A sum of squares for free fermions on a square pyramid

The c are fermion operators, and n = c†c. There are N particles. Enclose the lowest eigenvalue E₀ of
  (a) H = −(2c†₁c₂ + 2c†₁c₄ + c†₁c₅ + 2c†₂c₃ + c†₂c₅ + 2c†₃c₄ + c†₃c₅ + c†₄c₅ + h.c.); N = 3
  (b) H = −(c†₁c₂ + c†₁c₄ + c†₁c₅ + c†₂c₃ + c†₂c₅ + c†₃c₄ + c†₃c₅ + c†₄c₅ + h.c.); N = 3
  (c) H = −2n₅ − (3c†₁c₂ + 3c†₁c₄ + 3c†₁c₅ + 3c†₂c₃ + 3c†₂c₅ + 3c†₃c₄ + 3c†₃c₅ + 3c†₄c₅ + h.c.); N = 2

Bounds are rounded outwards (lower ones down, upper ones up). Unless stated otherwise, percentages come from the rounded numbers as printed.

(a) The aim is to write the energy as a constant plus squares A†A, whose means cannot be negative. H is unchanged by complex conjugation and the site permutations (1 2 3 4) and (1 3). Average the ground state over the group that these generate, and write ≃ between operators that then have equal means. Then H ≃ −16c†₁c₂ − 8c†₁c₅. Take
  A₁ = c₁ − c₂ + c₃ − c₄
    A₁†A₁ = n₁ + n₂ + n₃ + n₄ − (c†₁c₂ − c†₁c₃ + c†₁c₄ + c†₂c₃ − c†₂c₄ + c†₃c₄ + h.c.) ≃ 4n₁ − 8c†₁c₂ + 4c†₁c₃
  A₂ = 6c†₁ + c†₂ + 6c†₃ + 11c†₄ + 5c†₅
    A₂†A₂ = 219 − 36n₁ − n₂ − 36n₃ − 121n₄ − 25n₅ − (6c†₁c₂ + 36c†₁c₃ + 66c†₁c₄ + 30c†₁c₅ + 6c†₂c₃ + 11c†₂c₄ + 5c†₂c₅ + 66c†₃c₄ + 30c†₃c₅ + 55c†₄c₅ + h.c.) ≃ 219 − 194n₁ − 25n₅ − 288c†₁c₂ − 94c†₁c₃ − 240c†₁c₅
  (Σn − 3) ≃ −3 + 4n₁ + n₅, whose mean is 0
Let W = 24A₁†A₁ + A₂†A₂ + 25(Σn − 3), and compare it with the energy term by term:
operator | coefficient in W | in 30H
c†₁c₂ | 24·(−8) − 288 = −480 | −480
c†₁c₅ | −240 | −240
n₁ | 24·4 − 194 + 25·4 = 2 | 0
c†₁c₃ | 24·4 − 94 = 2 | 0
n₅ | −25 + 25 = 0 | 0
1 | 219 + 25·(−3) = 144 | 0
So 30H ≃ W − 144 − 2n₁ − 2c†₁c₃. As ⟨W⟩ ≥ 0 and products of n's have means in [0, 1] and the other terms in [−½, ½], E₀ ≥ (−144 − 2 − 1)/30 = −49/10 = −4.9.

For an upper bound, take the state (unnormalized; a ket lists its sites' occupations, and its own creation operators stand in the order of those sites):
  5|11100⟩ + 5|11010⟩ + 2|11001⟩ + 5|10110⟩ − 2|10011⟩ + 5|01110⟩ + 2|01101⟩ + 2|00111⟩ on sites 1, 2, 3, 4 and 5, with ⟨c†₁c₂⟩ = ⟨c†₁c₄⟩ = ⟨c†₂c₃⟩ = ⟨c†₃c₄⟩ = 25/116, ⟨c†₁c₅⟩ = ⟨c†₂c₅⟩ = ⟨c†₃c₅⟩ = ⟨c†₄c₅⟩ = 5/29
This gives −16·(25/116) − 8·(5/29) = −140/29 from the hopping. So ⟨H⟩ = −140/29 ≤ −4.8275.

Hence −4.9 ≤ E₀ ≤ −4.8275, a gap of 1.5% of the energy that the trial state gains by hopping (4.828). Numerically (uncertified) E₀ ≈ −4.8284, so the lower bound has 99% of the slack. Of the unrounded lower bound's slack in the ground state, in shares rounded to add up, the squares in turn hold 0%, under 1%, and the leftover terms over 99%.

(b) Average as before. Then H ≃ −8c†₁c₂ − 8c†₁c₅. Take
  A₁ = c₁ − c₂ + c₃ − c₄
    A₁†A₁ = n₁ + n₂ + n₃ + n₄ − (c†₁c₂ − c†₁c₃ + c†₁c₄ + c†₂c₃ − c†₂c₄ + c†₃c₄ + h.c.) ≃ 4n₁ − 8c†₁c₂ + 4c†₁c₃
  A₂ = c†₁ + 7c†₃ + 8c†₄ + 5c†₅
    A₂†A₂ = 139 − n₁ − 49n₃ − 64n₄ − 25n₅ − (7c†₁c₃ + 8c†₁c₄ + 5c†₁c₅ + 56c†₃c₄ + 35c†₃c₅ + 40c†₄c₅ + h.c.) ≃ 139 − 114n₁ − 25n₅ − 128c†₁c₂ − 14c†₁c₃ − 160c†₁c₅
  (Σn − 3) ≃ −3 + 4n₁ + n₅, whose mean is 0
Let W = 7A₁†A₁ + 2A₂†A₂ + 50(Σn − 3):
operator | in W | in 40H
c†₁c₂ | 7·(−8) + 2·(−128) = −312 | −320
c†₁c₅ | 2·(−160) = −320 | −320
n₁ | 7·4 + 2·(−114) + 50·4 = 0 | 0
c†₁c₃ | 7·4 + 2·(−14) = 0 | 0
n₅ | 2·(−25) + 50 = 0 | 0
1 | 2·139 + 50·(−3) = 128 | 0
So 40H ≃ W − 128 − 8c†₁c₂. Thus E₀ ≥ (−128 − 4)/40 = −33/10 = −3.3.

For an upper bound, take the state:
  3|11100⟩ + 3|11010⟩ + 2|11001⟩ + 3|10110⟩ − 2|10011⟩ + 3|01110⟩ + 2|01101⟩ + 2|00111⟩ on sites 1, 2, 3, 4 and 5, with ⟨c†₁c₂⟩ = ⟨c†₁c₄⟩ = ⟨c†₂c₃⟩ = ⟨c†₃c₄⟩ = 9/52, ⟨c†₁c₅⟩ = ⟨c†₂c₅⟩ = ⟨c†₃c₅⟩ = ⟨c†₄c₅⟩ = 3/13
This gives −8·(9/52) − 8·(3/13) = −42/13 from the hopping. So ⟨H⟩ = −42/13 ≤ −3.2307.

Hence −3.3 ≤ E₀ ≤ −3.2307, a gap of 2.1% of the energy that the trial state gains by hopping (3.231). Numerically E₀ ≈ −3.2361, so the lower bound has 92% of the slack. The squares hold 0%, under 1%, and the leftover terms over 99%.

(c) Average as before. Then H ≃ −2n₅ − 24c†₁c₂ − 24c†₁c₅. Take
  A₁ = 4c₁ − 2c₂ + 4c₃ − 2c₄ − 3c₅
    A₁†A₁ = 16n₁ + 4n₂ + 16n₃ + 4n₄ + 9n₅ − (8c†₁c₂ − 16c†₁c₃ + 8c†₁c₄ + 12c†₁c₅ + 8c†₂c₃ − 4c†₂c₄ − 6c†₂c₅ + 8c†₃c₄ + 12c†₃c₅ − 6c†₄c₅ + h.c.) ≃ 40n₁ + 9n₅ − 64c†₁c₂ + 40c†₁c₃ − 24c†₁c₅
  A₂ = 2c†₁ + 2c†₂ + 2c†₃ + 2c†₄ + 3c†₅
    A₂†A₂ = 25 − 4n₁ − 4n₂ − 4n₃ − 4n₄ − 9n₅ − (4c†₁c₂ + 4c†₁c₃ + 4c†₁c₄ + 6c†₁c₅ + 4c†₂c₃ + 4c†₂c₄ + 6c†₂c₅ + 4c†₃c₄ + 6c†₃c₅ + 6c†₄c₅ + h.c.) ≃ 25 − 16n₁ − 9n₅ − 32c†₁c₂ − 16c†₁c₃ − 48c†₁c₅
Let W = 2A₁†A₁ + 5A₂†A₂:
operator | in W | in 12H
c†₁c₂ | 2·(−64) + 5·(−32) = −288 | −288
c†₁c₅ | 2·(−24) + 5·(−48) = −288 | −288
n₅ | 2·9 + 5·(−9) = −27 | −24
n₁ | 2·40 + 5·(−16) = 0 | 0
c†₁c₃ | 2·40 + 5·(−16) = 0 | 0
1 | 5·25 = 125 | 0
So 12H ≃ W − 125 + 3n₅. Thus E₀ ≥ −125/12 ≥ −10.4167.

For an upper bound, take the state:
  2|11000⟩ + 4|10100⟩ + 2|10010⟩ + 3|10001⟩ + 2|01100⟩ − 2|00110⟩ − 3|00101⟩ on sites 1, 2, 3, 4 and 5, with ⟨c†₁c₂⟩ = ⟨c†₁c₄⟩ = ⟨c†₂c₃⟩ = ⟨c†₃c₄⟩ = 4/25, ⟨c†₁c₅⟩ = ⟨c†₂c₅⟩ = ⟨c†₃c₅⟩ = ⟨c†₄c₅⟩ = 6/25, ⟨n₅⟩ = 9/25
This gives −24·(4/25) − 24·(6/25) = −48/5 from the hopping and −2·(9/25) = −18/25 from the site terms. So ⟨H⟩ = −10.32.

Hence −10.4167 ≤ E₀ ≤ −10.32, a gap of 1.0% of the energy that the trial state gains by hopping (9.6). Numerically E₀ ≈ −10.3246, so the lower bound has 95% of the slack. The squares hold 3%, 4%, and the leftover terms 93%.